Bounds on the magnetization curve of the mixed-spin (1/2, 1) Heisenberg antiferromagnet on the Cairo pentagonal lattice with the diagonals of its pentagons, J = (1, 1, 1, 1, 1)

Spins 1/2 (A sites) and 1 (B sites) sit on the infinite Cairo pentagonal lattice with the diagonals of its pentagons. Its 2D cell has six sites (A1, A2, B1 to B4), and B3(0,1) is B3 shifted by (0,1) cells. Each cell's 30 bonds form five symmetry classes:
class 1, J₁ = 1: A1–B1, A1–B2, A1–B3(0,1), A1–B4(1,0), A2–B1(−1,0), A2–B2, A2–B3, A2–B4(0,−1) (making a connected net)
class 2, J₂ = 1: B1–B3, B2–B4 (making dimers)
class 3, J₃ = 1: A1–A2, A1–A2(1,0), A1–A2(0,1), A1–A2(1,1) (diagonals, making a connected net)
class 4, J₄ = 1: B1–B2, B1–B2(1,0), B1–B4(1,0), B1–B4(1,−1), B2–B3, B2–B3(0,1), B3–B4(0,−1), B3–B4(1,−1) (diagonals, making a connected net)
class 5, J₅ = 1: A1–B1(0,1), A1–B2(1,0), A1–B3, A1–B4, A2–B1, A2–B2(0,−1), A2–B3(−1,0), A2–B4 (diagonals, making a connected net)
H = Σ J Sᵢ·Sⱼ − h Σ Sᶻᵢ counts each bond once, with ħ = 1. Bound the ground-state energy per site e at every h ≥ 0, and the field h* at which all spins become polarized.

Decimal bounds and ranges are rounded outwards (lower ends down, upper ends up), the cone's coefficient of sin²θ up and its highest h down. Gaps and the trial energy's size come from the rounded bounds.

Let c₁, c₂, c₃, c₄, c₅ be the mean of ⟨S·S⟩ over each class, and m that of ⟨Sᶻ⟩, which by site letter is m = (1/3)m(A) + (2/3)m(B). Then e = (4/3)c₁ + (1/3)c₂ + (2/3)c₃ + (4/3)c₄ + (4/3)c₅ − hm. A piece with total spin T has Tᶻ ≤ T, so any rising line under its levels, plotted against T, is an operator inequality in Tᶻ. Averaged over the piece's symmetry copies, it holds for these means in any state. S₁, S₂, … are a piece's spins as listed, and a sum of spins shares its letter with its quantum number.

The bond A1–B1 has levels −1, 1/2 at T = 1/2, 3/2, so c₁ ≥ max[−1, (3/2)m(A) + (3/2)m(B) − 7/4].
The bond B1–B3 has levels −2, −1, 1 at T = 0, 1, 2, so c₂ ≥ max[−2, 2m(B) − 2, 4m(B) − 3].
The bond A1–A2 has levels −3/4, 1/4 at T = 0, 1, so c₃ ≥ max[−3/4, 2m(A) − 3/4].
The bond B1–B2 likewise gives c₄ ≥ max[−2, 2m(B) − 2, 4m(B) − 3].
The bond A1–B1(0,1) likewise gives c₅ ≥ max[−1, (3/2)m(A) + (3/2)m(B) − 7/4].
(a) On the 5-site simplex {A1, A2, B1, B2, B3}, T = S₁+…+S₅ gives (the sum of all pairs' products among S₁, S₂, S₃, S₄, S₅) = (1/2)T(T+1) − 15/4. Its lowest level for each T is −15/4, −11/4, −3/4, 9/4, 25/4 at T = 0, 1, 2, 3, 4, and Tᶻ averages to 2m(A) + 3m(B). So
  4c₁ + c₂ + c₃ + 2c₄ + 2c₅ ≥ max[−15/4, 2m(A) + 3m(B) − 15/4, 4m(A) + 6m(B) − 19/4, 6m(A) + 9m(B) − 27/4, 8m(A) + 12m(B) − 39/4].
(b) On the triangle {A1, A2, B4}, T = S₁+S₂+S₃ gives S₁·S₂ + S₁·S₃ + S₂·S₃ = (1/2)T(T+1) − 7/4. Its lowest level for each T is −7/4, −3/4, 5/4 at T = 0, 1, 2, and Tᶻ averages to 2m(A) + m(B). So
  c₃ + 2c₅ ≥ max[−7/4, 2m(A) + m(B) − 7/4, 4m(A) + 2m(B) − 11/4].
(c) On the square {B1, B3, B2, B4(1,−1)} (opposite corners first), K = S₁+S₂, L = S₃+S₄ and T = K+L give K·L = (1/2)T(T+1) − (1/2)L(L+1) − (1/2)K(K+1). Its lowest level for each T is −6, −5, −3, 0, 4 at T = 0, 1, 2, 3, 4, and Tᶻ averages to 4m(B). So
  4c₄ ≥ max[−6, 4m(B) − 6, 8m(B) − 7, 12m(B) − 9, 16m(B) − 12].

Minimizing e under these, with c₁ ≤ 1/2, c₂ ≤ 1, c₃ ≤ 1/4, c₄ ≤ 1, c₅ ≤ 1/2, |m(A)| ≤ 1/2 and |m(B)| ≤ 1, gives a broken line:
h | optimal c₁, c₂, c₃, c₄, c₅ | optimal m(A), m(B) | e ≥
0 to 8/3 | 1/2, −1, 1/4, −3/2, −1 | 0, 0 | −17/6
8/3 to 4 | 0, 1, 1/4, −5/4, −1 | −1/8, 1/4 | −5/2 − (1/8)h
4 to 6 | −1/8, 1, 1/4, −3/4, −1 | −1/4, 1/2 | −2 − (1/4)h
6 to 8 | 1/8, 1, 1/4, −3/4, −1/2 | 1/4, 1/2 | −1 − (5/12)h
8 to 28/3 | 3/8, 0, 1/8, 0, −7/16 | 1/8, 3/4 | −(13/24)h
28/3 to 12 | 0, 1, −1/4, 1, −1/4 | 0, 1 | 7/6 − (2/3)h
above 12 | 1/2, 1, 1/4, 1, 1/2 | 1/2, 1 | 19/6 − (5/6)h
As e is concave in h, and its slope is at least −5/6, only the corners need proof, each by a positive combination of the inequalities. For example:
  h = 0: e = (1/3)(4c₁ + c₂ + c₃ + 2c₄ + 2c₅) + (1/3)(c₃ + 2c₅) + (2/3)c₄ ≥ −5/4 − 7/12 − 1 = −17/6
  h = 6: e = (1/3)(4c₁ + c₂ + c₃ + 2c₄ + 2c₅ − 4m(A) − 6m(B)) + (1/3)(c₃ + 2c₅ − 2m(A) − m(B)) + (1/3)(c₄ − 2m(B)) + (1/3)(c₄ − 3m(B)) ≥ −19/12 − 7/12 − 7/12 − 3/4 = −7/2
  h = 12: e = (2/3)(−m(B)) + (2/3)(c₄ − 4m(B)) + (1/3)(4c₁ + c₂ + c₃ + 2c₄ + 2c₅ − 8m(A) − 12m(B)) + (1/3)(c₃ + 2c₅ − 4m(A) − 2m(B)) ≥ −2/3 − 2 − 13/4 − 11/12 = −41/6

Trial states give upper bounds. In the cone state the spins have azimuth 0° at A1, 125° at A2, 220° at B1, 345° at B2, 145° at B3, 270° at B4, advancing by 110° and 0° per cell along the axes, and one polar angle θ. So e ≤ −1.2434 sin²θ + (19/6) cos²θ − (5/6)h cos θ, which is least at cos θ ≈ 0.09448 h, up to 1.
State 1 has A1 down and the rest up: c₁ = 0, c₂ = 1, c₃ = −1/4, c₄ = 1, c₅ = 0 and m = 2/3, so e ≤ 3/2 − (2/3)h.
State 2 has all spins up: c₁ = 1/2, c₂ = 1, c₃ = 1/4, c₄ = 1, c₅ = 1/2 and m = 5/6, so e ≤ 19/6 − (5/6)h.

The pieces are added one at a time below. Gaps are relative to 1.243, the size of the trial energy at h = 0. The last column is what the inequalities allow once e is at most the trial energy, before that is rounded.
h | e ≥ from bonds | with (a) | with (b) | with (c) | e ≤ | gap | m over its saturated value
0 | −6.500 | −3.500 | −3.167 | −2.834 | −1.243 (cone) | 128% | ≤ 0.46
2 | −6.500 | −3.500 | −3.167 | −2.834 | −1.400 (cone) | 115% | ≤ 0.59
4 | −6.500 | −3.612 | −3.167 | −3.000 | −1.873 (cone) | 91% | ≤ 0.72
6 | −6.834 | −4.167 | −3.667 | −3.500 | −2.660 (cone) | 68% | ≤ 0.84
8 | −7.500 | −4.834 | −4.500 | −4.334 | −3.833 (state 1) | 40% | 0.25 to 0.90
10 | −8.167 | −5.667 | −5.500 | −5.500 | −5.180 (cone) | 26% | 0.50 to 1.00

Above h = 12 the lower bound equals the polarized state's energy, so h* ≤ 12. The cone is lower than that state up to h = 10.584. Small tilts εu, with u = 1, −1, 0, 0, 0, 0 on A1, A2, B1, B2, B3, B4, do better. As Σ(uᵢ − uⱼ)² is 8, 0, 16, 0 and 8 by class, they change a cell's energy by ε²/2 times hΣSᵢuᵢ² − ΣJSᵢSⱼ(uᵢ − uⱼ)² = h − 12, which is negative for h < 12. So h* = 12 exactly.